How heavy must a charge −1/4 be to bind to a one-electron ion of nuclear charge 40/41?

In atomic units and in the continuum, two distinguishable particles around a fixed centre 3 have H = p₁²/2 + p₂²/(2m) − 40/(41r₁₃) − 10/(41r₂₃) + 1/(4r₁₂). Bound m*, the infimum of the masses m for which H has a level below its continuum.

Final and intermediate bounds are rounded outwards (lower ones down, upper ones up), with their coefficients rounded in the safe direction. Gaps come from the printed bounds.

1. Projection. For m ≤ 12 the threshold is −800/1681, and states with particle 1 outside e^(−40r/41) have at least −200/1681 − 50m/1681 ≥ −800/1681. With P the projector on that orbital, 1/r₁₂ ≥ P/√(r² + 1.78²), where r = r₂₃, by Cauchy–Schwarz and ⟨r₁₃²⟩ = 3.151875 ≤ 1.78². So nothing binds unless particle 2 binds in −W, with rW = (1/4)(40/41 − u/√(1 + u²)) and u = r/1.78. W is positive only for u < 40/9.

2. Hardy. Nothing binds if r²W ≤ 1/(8m). The slope of u²/√(1 + u²) is u(u² + 2)/(1 + u²)^(3/2), which rises until u = √2 and then stays above 1. The maximum of (40/41)u − u²/√(1 + u²) lies at or below u = 0.74, since 0.74·2.5476/1.5476^(3/2) ≥ 40/41. There it equals u²/(1 + u²)^(3/2), which increases up to √2. So it's at most 0.74²/1.5476^(3/2) ≤ 0.285, and m* ≥ 1/(8·(1/4)·1.78·0.285) = 5000/5073 ≥ 0.985.

3. Bargmann. Binding needs 2m∫rW₊dr > 1. The integral is (1/4)·1.78·[(40/41)u − √(1 + u²)] between 0 and 40/9, or 356/1025, so m* ≥ 1/(2·(356/1025)) = 1025/712 ≥ 1.439.

4. Glaser, Grosse, Martin and Thirring. Binding needs 6m²∫r³W₊²dr ≥ 1. Here ∫u(40/41 − u/√(1 + u²))₊²du = (3281/3362)·(40/9)² − (40/41)·((40/9)·(41/9) − ln(9)) − ln(41/9) ≤ 0.152, so m* ≥ 1/((1/4)·1.78·√(6·0.152)) ≥ 2.353.

5. Binding at m = 4.8. The two atoms now lie at −800/1681 and −240/1681, and E is the bottom of H's spectrum. Any state's mean energy bounds E from above. Put r₁₂ = x + y, r₁₃ = x + z, r₂₃ = y + z, with volume r₁₂r₁₃r₂₃ dx dy dz. For the weight exp(−αx − βy − γz), let Π = αβγ. In units of 1/Π³, the overlap (the integral of 1) is 2(α + β + γ)(αβ + αγ + βγ) − 4Π, and the integral of 1/r₁₂ is 2α²β² + (α + β + γ)Π. By parts, ψ = e^(−F) has ⟨p²⟩ = ⟨∇²F⟩/2. Between two exponentials with exponents a, b and a′, b′ at a particle, its p² gives (a + b)(a′ + b′) − (ab′ + a′b)(1 − cos θ), with θ the angle there, and the integral of 1 − cos θ₁ is 4α²(β + γ). Take ψ = φ + χ/3, with φ = exp(r₁₂ − 4r₁₃ − 5r₂₃) and χ = exp(−4r₁₃ − r₂₃).
φ² has (α, β, γ) = (6, 8, 18), Π = 864 and overlap 2·32·300 − 4·864 = 15744. 1/r₁₂ gives 2·48² + 27648 = 32256, 1/r₁₃ gives 2·108² + 27648 = 50976 and 1/r₂₃ gives 2·144² + 27648 = 69120.
Then p₁² gives −32256 + 4·50976 = 171648 and p₂² gives −32256 + 5·69120 = 313344. The kinetic energy is (1/2)·171648 + (5/48)·313344 = 118464 and the net attraction is −(1/4)·32256 + (40/41)·50976 + (10/41)·69120 = 2399616/41.
φχ has (α, β, γ) = (7, 5, 14), Π = 490 and overlap 2·26·203 − 4·490 = 8596. 1/r₁₂ gives 2·35² + 12740 = 15190, 1/r₁₃ gives 2·98² + 12740 = 31948 and 1/r₂₃ gives 2·70² + 12740 = 22540. The three 1 − cos θ give 3724, 2100 and 9408.
Then p₁² gives 12·8596 + 4·3724 = 118048 and p₂² gives 4·8596 + 2100 = 36484. The kinetic energy is (1/2)·118048 + (5/48)·36484 = 753893/12 and the net attraction is −(1/4)·15190 + (40/41)·31948 + (10/41)·22540 = 2695245/82.
χ² has (α, β, γ) = (8, 2, 10), Π = 160 and overlap 2·20·116 − 4·160 = 4000. 1/r₁₂ gives 2·16² + 3200 = 3712, 1/r₁₃ gives 2·80² + 3200 = 16000 and 1/r₂₃ gives 2·20² + 3200 = 4000.
Then p₁² gives 4·16000 = 64000 and p₂² gives 4000. The kinetic energy is (1/2)·64000 + (5/48)·4000 = 97250/3 and the net attraction is −(1/4)·3712 + (40/41)·16000 + (10/41)·4000 = 641952/41.
Relative to φ², the other two have the weights (2/3)·(432/245)³ ≈ 3.654784 and (1/9)·(27/5)³ = 17.496. The sums are about 117144.5 for the norm, 915235.7 for the kinetic energy and 452597.0 for the attraction.
Multiplying the exponents by λ gives ⟨H⟩ ≤ 7.81288λ² − 3.86357λ. At λ ≈ 0.2473, E ≤ −3.86357²/(4·7.81288) ≤ −0.47764. That is below −800/1681.

Result: 2.353 ≤ m* ≤ 4.8. Relative to the mass at which the two atoms are degenerate, 16, the gaps are 23.8% (Hardy), 21.0% (Bargmann) and 15.3% (squared potential).

Second case. Two distinguishable particles around a fixed centre 3 have H = p₁²/2 + p₂²/(2m) − 40/(41r₁₃) − 40/(123r₂₃) + 1/(3r₁₂).

1. Projection. For m ≤ 27/4 the threshold is −800/1681, and states with particle 1 outside e^(−40r/41) have at least −200/1681 − 800m/15129 ≥ −800/1681. With P the projector on that orbital, 1/r₁₂ ≥ P/√(r² + 1.78²), where r = r₂₃, by Cauchy–Schwarz and ⟨r₁₃²⟩ = 3.151875 ≤ 1.78². So nothing binds unless particle 2 binds in −W, with rW = (1/3)(40/41 − u/√(1 + u²)) and u = r/1.78. W is positive only for u < 40/9.

2. Hardy. Nothing binds if r²W ≤ 1/(8m). The maximum of (40/41)u − u²/√(1 + u²) lies at or below u = 0.74, since 0.74·2.5476/1.5476^(3/2) ≥ 40/41. There it equals u²/(1 + u²)^(3/2), which increases up to √2. So it's at most 0.74²/1.5476^(3/2) ≤ 0.285, and m* ≥ 1/(8·(1/3)·1.78·0.285) = 1250/1691 ≥ 0.739.

3. Bargmann. Binding needs 2m∫rW₊dr > 1. The integral is (1/3)·1.78·[(40/41)u − √(1 + u²)] between 0 and 40/9, or 1424/3075, so m* ≥ 1/(2·(1424/3075)) = 3075/2848 ≥ 1.079.

4. Glaser, Grosse, Martin and Thirring. Binding needs 6m²∫r³W₊²dr ≥ 1. Here ∫u(40/41 − u/√(1 + u²))₊²du = (3281/3362)·(40/9)² − (40/41)·((40/9)·(41/9) − ln(9)) − ln(41/9) ≤ 0.152, so m* ≥ 1/((1/3)·1.78·√(6·0.152)) ≥ 1.764.

5. Binding at m = 3.6. The two atoms now lie at −800/1681 and −320/1681, and E is the bottom of H's spectrum. Take ψ = φ + χ/4, with φ = exp(r₁₂ − 4r₁₃ − 5r₂₃) and χ = exp(−4r₁₃ − r₂₃).
φ² has (α, β, γ) = (6, 8, 18), Π = 864 and overlap 2·32·300 − 4·864 = 15744. 1/r₁₂ gives 2·48² + 27648 = 32256, 1/r₁₃ gives 2·108² + 27648 = 50976 and 1/r₂₃ gives 2·144² + 27648 = 69120.
Then p₁² gives −32256 + 4·50976 = 171648 and p₂² gives −32256 + 5·69120 = 313344. The kinetic energy is (1/2)·171648 + (5/36)·313344 = 129344 and the net attraction is −(1/3)·32256 + (40/41)·50976 + (40/123)·69120 = 2519808/41.
φχ has (α, β, γ) = (7, 5, 14), Π = 490 and overlap 2·26·203 − 4·490 = 8596. 1/r₁₂ gives 2·35² + 12740 = 15190, 1/r₁₃ gives 2·98² + 12740 = 31948 and 1/r₂₃ gives 2·70² + 12740 = 22540. The three 1 − cos θ give 3724, 2100 and 9408.
Then p₁² gives 12·8596 + 4·3724 = 118048 and p₂² gives 4·8596 + 2100 = 36484. The kinetic energy is (1/2)·118048 + (5/36)·36484 = 576821/9 and the net attraction is −(1/3)·15190 + (40/41)·31948 + (40/123)·22540 = 4112570/123.
χ² has (α, β, γ) = (8, 2, 10), Π = 160 and overlap 2·20·116 − 4·160 = 4000. 1/r₁₂ gives 2·16² + 3200 = 3712, 1/r₁₃ gives 2·80² + 3200 = 16000 and 1/r₂₃ gives 2·20² + 3200 = 4000.
Then p₁² gives 4·16000 = 64000 and p₂² gives 4000. The kinetic energy is (1/2)·64000 + (5/36)·4000 = 293000/9 and the net attraction is −(1/3)·3712 + (40/41)·16000 + (40/123)·4000 = 1927808/123.
Relative to φ², the other two have the weights (1/2)·(432/245)³ ≈ 2.741088 and (1/16)·(27/5)³ = 9.8415. The sums are about 78672.4 for the norm, 625419 for the kinetic energy and 307357 for the attraction.
Multiplying the exponents by λ gives ⟨H⟩ ≤ 7.94967λ² − 3.90679λ. At λ ≈ 0.2457, E ≤ −3.90679²/(4·7.94967) ≤ −0.47998. That is below −800/1681.

Result: 1.764 ≤ m* ≤ 3.6. Relative to the mass at which the two atoms are degenerate, 9, the gaps are 31.8% (Hardy), 28.0% (Bargmann) and 20.4% (squared potential).